Bounds on BLiH⁷⁺ (line, R = 0.5 bohr) carried over from other molecules

Two electrons move in the continuum around fixed nuclei: Li, B and H lie on a line in that order, with spacing R, where R = 0.5. In atomic units Ĥ = h₁ + h₂ + 1/r₁₂, with h = −∇²/2 − 3/r_Li − 5/r_B − 1/r_H. Energies omit the nuclear repulsion, 5/0.5 + 15/0.5 + 3/1 = 43. The point group is C∞v, of whose rotations about the z axis only multiples of 45° are used to sort the states. How well do certified results for other charges and sizes bound the energy E of its lowest singlet and triplet, with no new integral?

Bounds are rounded outwards (lower ones down, upper ones up), with L/κ and its weighted sum rounded down and the cost of missing charge up. Percentages come from the printed numbers.

Let another molecule have the certified lower bound L, and fit on some of these centres when enlarged κ times. Scaling gives κT − ΣZ/r + 1/r₁₂ ≥ L/κ with its charges Z, where T is the kinetic energy. From a library of solved molecules of comparable charge and size, a linear program picks some, with weights w that use no more repulsion than Ĥ has (Σw ≤ 1), and leave a share t = 1 − Σwκ ≥ 0 of T. If charges totalling z are missing once w is rounded down, they and tT are bounded like a hydrogenic atom, which costs z²/t for singlets and 5z²/(8t) for triplets. Then E is at least Σ wL/κ less that cost. Each row names a molecule, its charges and the centres that it is put on, and κ is the first two centres' distance here over that in the molecule (rounded up if irrational).

singlets of diatomics | L | κ | Z at Li | Z at B | Z at H | L/κ | w
LiHe³⁺ (3, 2) on B, Li | −11.675 | 0.5/1 = 0.5 | 2 | 3 | 0 | −23.350 | 0.533
BBe⁷⁺ (5, 4) on B, H | −37.206 | 0.5/0.6 = 5/6 | 0 | 5 | 4 | −44.648 | 0.04
N₂¹²⁺ (7, 7) on Li, H | −65.942 | 1/0.8 = 1.25 | 7 | 0 | 7 | −52.754 | 0.026
OC¹²⁺ (8, 6) on B, Li | −103.824 | 0.5/0.3 = 5/3 | 6 | 8 | 0 | −62.295 | 0.291
OC¹²⁺ (8, 6) on B, H | −103.824 | 0.5/0.3 = 5/3 | 0 | 8 | 6 | −62.295 | 0.108
weighted sum |  | 374/375 | 2.994 | 4.991 | 0.99 | −40.4588 | 0.998

With z = 0.006 + 0.009 + 0.01 and t = 1/375, E ≥ −40.4588 − 0.2344 = −40.6932.

singlets of up to three centres | L | κ | Z at Li | Z at B | Z at H | L/κ | w
LiHeH⁴⁺ (2, 3, 1) on Li, B, H | −14.872 | 0.5/0.8 = 0.625 | 2 | 3 | 1 | −23.796 | 4/17
LiHe₂⁵⁺ (2, 3, 2) on Li, B, H | −15.426 | 0.5/1 = 0.5 | 2 | 3 | 2 | −30.852 | 3/17
BeHe₂⁶⁺ (2, 4, 2) on Li, B, H | −26.871 | 0.5/0.6 = 5/6 | 2 | 4 | 2 | −32.246 | 1/17
BeLiH⁶⁺ (3, 4, 1) on Li, B, H | −27.590 | 0.5/0.6 = 5/6 | 3 | 4 | 1 | −33.108 | 5/17
NeB¹³⁺ (10, 5) on B, Li | −135.822 | 0.5/0.25 = 2 | 5 | 10 | 0 | −67.911 | 4/17
weighted sum |  | 1 | 3 | 5 | 1 | −38.6571 | 1

No charge is missing, so E ≥ −38.6571. From above, the library's best singlet trial function for this shape, that of LiHeH⁴⁺ (2, 3, 1) on Li, B, H, with κ = 0.625, has T ≤ 8.108, 1/r₁₂ ≤ 1.642 and Σ1/r ≥ 2.999 at Li, 5.453 at B and 2.261 at H, so E ≤ 8.108/0.625² + (1.642 − 3·2.999 − 5·5.453 − 2.261)/0.625 ≤ −38.253.

triplets of diatomics | L | κ | Z at Li | Z at B | Z at H | L/κ | w
LiHe³⁺ (3, 2) on B, Li | −9.863 | 0.5/1 = 0.5 | 2 | 3 | 0 | −19.726 | 0.533
BBe⁷⁺ (5, 4) on B, H | −32.201 | 0.5/0.6 = 5/6 | 0 | 5 | 4 | −38.642 | 0.04
N₂¹²⁺ (7, 7) on Li, H | −65.329 | 1/0.8 = 1.25 | 7 | 0 | 7 | −52.264 | 0.026
OC¹²⁺ (8, 6) on B, Li | −83.909 | 0.5/0.3 = 5/3 | 6 | 8 | 0 | −50.346 | 0.291
OC¹²⁺ (8, 6) on B, H | −83.909 | 0.5/0.3 = 5/3 | 0 | 8 | 6 | −50.346 | 0.108
weighted sum |  | 374/375 | 2.994 | 4.991 | 0.99 | −33.5066 | 0.998

With z = 0.006 + 0.009 + 0.01 and t = 1/375, E ≥ −33.5066 − 0.1465 = −33.6531.

triplets of up to three centres | L | κ | Z at Li | Z at B | Z at H | L/κ | w
BHeH⁶⁺ (2, 5, 1) on Li, B, H | −24.540 | 0.5/0.6 = 5/6 | 2 | 5 | 1 | −29.448 | 0.125
BHe₂⁷⁺ (2, 5, 2) on Li, B, H | −29.467 | 0.5/0.5 = 1 | 2 | 5 | 2 | −29.467 | 0.125
BeLiH⁶⁺ (3, 4, 1) on Li, B, H | −22.942 | 0.5/0.6 = 5/6 | 3 | 4 | 1 | −27.531 | 0.625
NeB¹³⁺ (10, 5) on B, Li | −102.362 | 0.5/0.25 = 2 | 5 | 10 | 0 | −51.181 | 0.125
weighted sum |  | 1 | 3 | 5 | 1 | −30.9689 | 1

No charge is missing, so E ≥ −30.9689. From above, the library's best triplet trial function for this shape, that of LiHeH⁴⁺ (2, 3, 1) on Li, B, H, with κ = 0.625, has T ≤ 8.365, 1/r₁₂ ≤ 0.954 and Σ1/r ≥ 3.394 at Li, 4.215 at B and 2.188 at H, so E ≤ 8.365/0.625² + (0.954 − 3·3.394 − 5·4.215 − 2.188)/0.625 ≤ −30.571.

Solving this system directly shows the losses. In brackets is each bound's distance from the direct upper bound, relative to the ionization energy (the ion's ground energy, from a separate trial function, less this level's upper bound: −20.699 + 38.405 = 17.706 for ¹Σ⁺, −20.699 + 30.674 = 9.975 for ³Σ⁺):

spin | direct enclosure | direct, without electron repulsion | carried lower bounds | carried upper bound
singlet | [−38.4052798, −38.4052427] | −41.404 (17%) | −40.6932 (13%), −38.6571 (1.4%) | −38.253 (0.86%)
triplet | [−30.674584, −30.674326] | −32.270 (16%) | −33.6531 (30%), −30.9689 (3.0%) | −30.571 (1.0%)

The carried bounds alone put the triplet at least 7.2841 above the singlet.